The best order of 6 unequal line charges on a ring

6 classical particles move on a circle of radius 1: 2 of kind A (charge q = 1), 2 of kind B (charge q = 2), 1 of kind C (charge q = 3) and 1 of kind D (charge q = 4). A pair at chord distance r adds −qq′ ln r. Find the order in the ground state, and enclose its energy E₀.

Bounds, including the cost of other orders, are rounded outwards (lower ones down, upper ones up), and the closest rival's energy down and its slack up. Percentages come from the printed bounds.

Clusters first. Each pair is best off diametrically opposite, which gives AA 1 × (−0.6931), AB 4 × (−1.3863), AC 2 × (−2.0794), AD 2 × (−2.7726), BB 1 × (−2.7726), BC 2 × (−4.1589), BD 2 × (−5.5452), CD 1 × (−8.3178). So E₀ ≥ −46.45. The sum of a triple's three such pair energies has the minimum (certified as below) AAB −2.807 (×2), AAC −4.038 (×1), AAD −5.306 (×1), ABB −4.499 (×2), ABC −6.301 (×4), ABD −8.163 (×4), ACD −11.170 (×2), BBC −8.859 (×1), BBD −11.229 (×1), BCD −14.535 (×2). Each pair lies in 4 triples, and dividing the total by 4 gives E₀ ≥ −38.33. The 15 clusters of 4, divided by 6, give −33.08. The 6 clusters of 5, divided by 4, give −29.29.

In a fixed cyclic order a pair's angle θ stays between 0 and 2π, and with r = 2 sin(θ/2) its energy has a second derivative of at least (1/4)qq′. Under shifts δ with Σqδ = 0, the pairs' Taylor terms ½ × (1/4)qq′(δ − δ′)² add up to (13/8)Σqδ², as Σq = 13. So trial angles with net torques G (per radian) bound their whole order by E ≥ E_trial − Σ (2/13)G²/q. Take ABBCAD at 0, 45.1, 102.4, 171.2, 227.9, 294.4 degrees. For each later particle, a row gives the distance, the pair energy and the torque on that particle, each calculated from the angles.
A₁ | 0.767, 0.5305916, 2.40827 | 1.5587, −0.8876734, 0.80402 | 1.9941, −2.0705867, 0.11542 | 1.8278, −0.6031131, −0.22209 | 1.0834, −0.3204776, −3.10339
B₂ | 0.9589, 0.1678084, 3.66065 | 1.7828, −3.4691269, 1.52528 | 1.9994, −1.3856973, −0.02444 | 1.6453, −3.9832897, −2.76457
B₃ | 1.1299, −0.7329554, 4.38139 | 1.778, −1.1510168, 0.51503 | 1.989, −5.5012321, −0.42042
C₄ | 0.9497, 0.154787, 2.77999 | 1.7593, −6.7789726, 3.24419
A₅ | 1.0966, −0.3688085, 3.05051
particle | G | slack
A₁ | −0.00223 | 7.7×10⁻⁷
B₂ | 0.01135 | 9.9×10⁻⁶
B₃ | −0.01133 | 9.9×10⁻⁶
C₄ | −0.00209 | 2.2×10⁻⁷
A₅ | −0.00202 | 6.3×10⁻⁷
D₆ | 0.00632 | 1.5×10⁻⁶
The rows' pair energies sum to −3.3512592 − 8.6703055 − 7.3852043 − 6.6241856 − 0.3688085. The minimum for ABBCAD is therefore in [−26.399787, −26.399763].

trial for ABBCAD | lower | upper | gap/(Σ_pairs qq′)
equal spacing | −26.84 | −26.03 | 1.2%
equilibrium rounded to 5° | −26.423 | −26.380 | 0.064%
equilibrium rounded to 1° | −26.4006 | −26.3993 | 0.0019%
equilibrium rounded to 0.1° | −26.399787 | −26.399763 | 3.6×10⁻⁵%
Here Σ_pairs qq′ = 67. Measured from the final upper bound, the cluster bounds leave 30%, 18%, 10% and 4.3%.

The closest rival, ABCBAD, taken at 0, 45.5, 114.3, 183.2, 228.7, 294.3, has the torques −0.0016, −0.0036, 0.01, −0.0097, −0.0062, 0.0111, so it can't go below its energy less its slack, −26.399554 − 0.000025 = −26.399579. Certifying all 16 orders (up to rotation and reflection) at their equilibria, in interval arithmetic, took 0.03 s.
rank | order | spacings, each to the nearest degree | E, at least
1 | ABBCAD | 45, 57, 69, 57, 67, 66 | −26.3997726
2 | ABCBAD | 45, 69, 69, 45, 66, 66 | −26.399565
3 | ABCABD | 45, 69, 55, 45, 80, 66 | −26.3889
4 | ABBDAC | 44, 57, 80, 67, 57, 55 | −26.3870
5 | AACBBD | 33, 55, 69, 58, 80, 65 | −26.3818
6 | ABACBD | 45, 44, 55, 70, 80, 66 | −26.3809
7 | ABCADB | 44, 68, 57, 67, 80, 44 | −26.3779
8 | ABDBAC | 45, 80, 80, 45, 55, 55 | −26.3773
9 | AABCBD | 33, 44, 68, 70, 80, 65 | −26.3639
10 | ABBACD | 45, 57, 44, 55, 93, 66 | −26.3523
11 | AABDBC | 32, 44, 80, 81, 70, 54 | −26.3486
12 | ABABCD | 45, 44, 44, 69, 93, 66 | −26.3376
13 | AABBCD | 32, 43, 57, 69, 93, 65 | −26.3318
14 | ABABDC | 44, 44, 44, 80, 93, 55 | −26.3273
15 | AABBDC | 32, 43, 57, 80, 93, 55 | −26.3157
16 | AABCDB | 31, 43, 69, 93, 80, 44 | −26.3011
The first equilibrium's energy is at most −26.3997725. So −26.3997726 ≤ E₀ ≤ −26.3997725, and the ground state is ABBCAD. Any inequivalent order costs at least 0.00020 more, about 0.00030% of Σ_pairs qq′.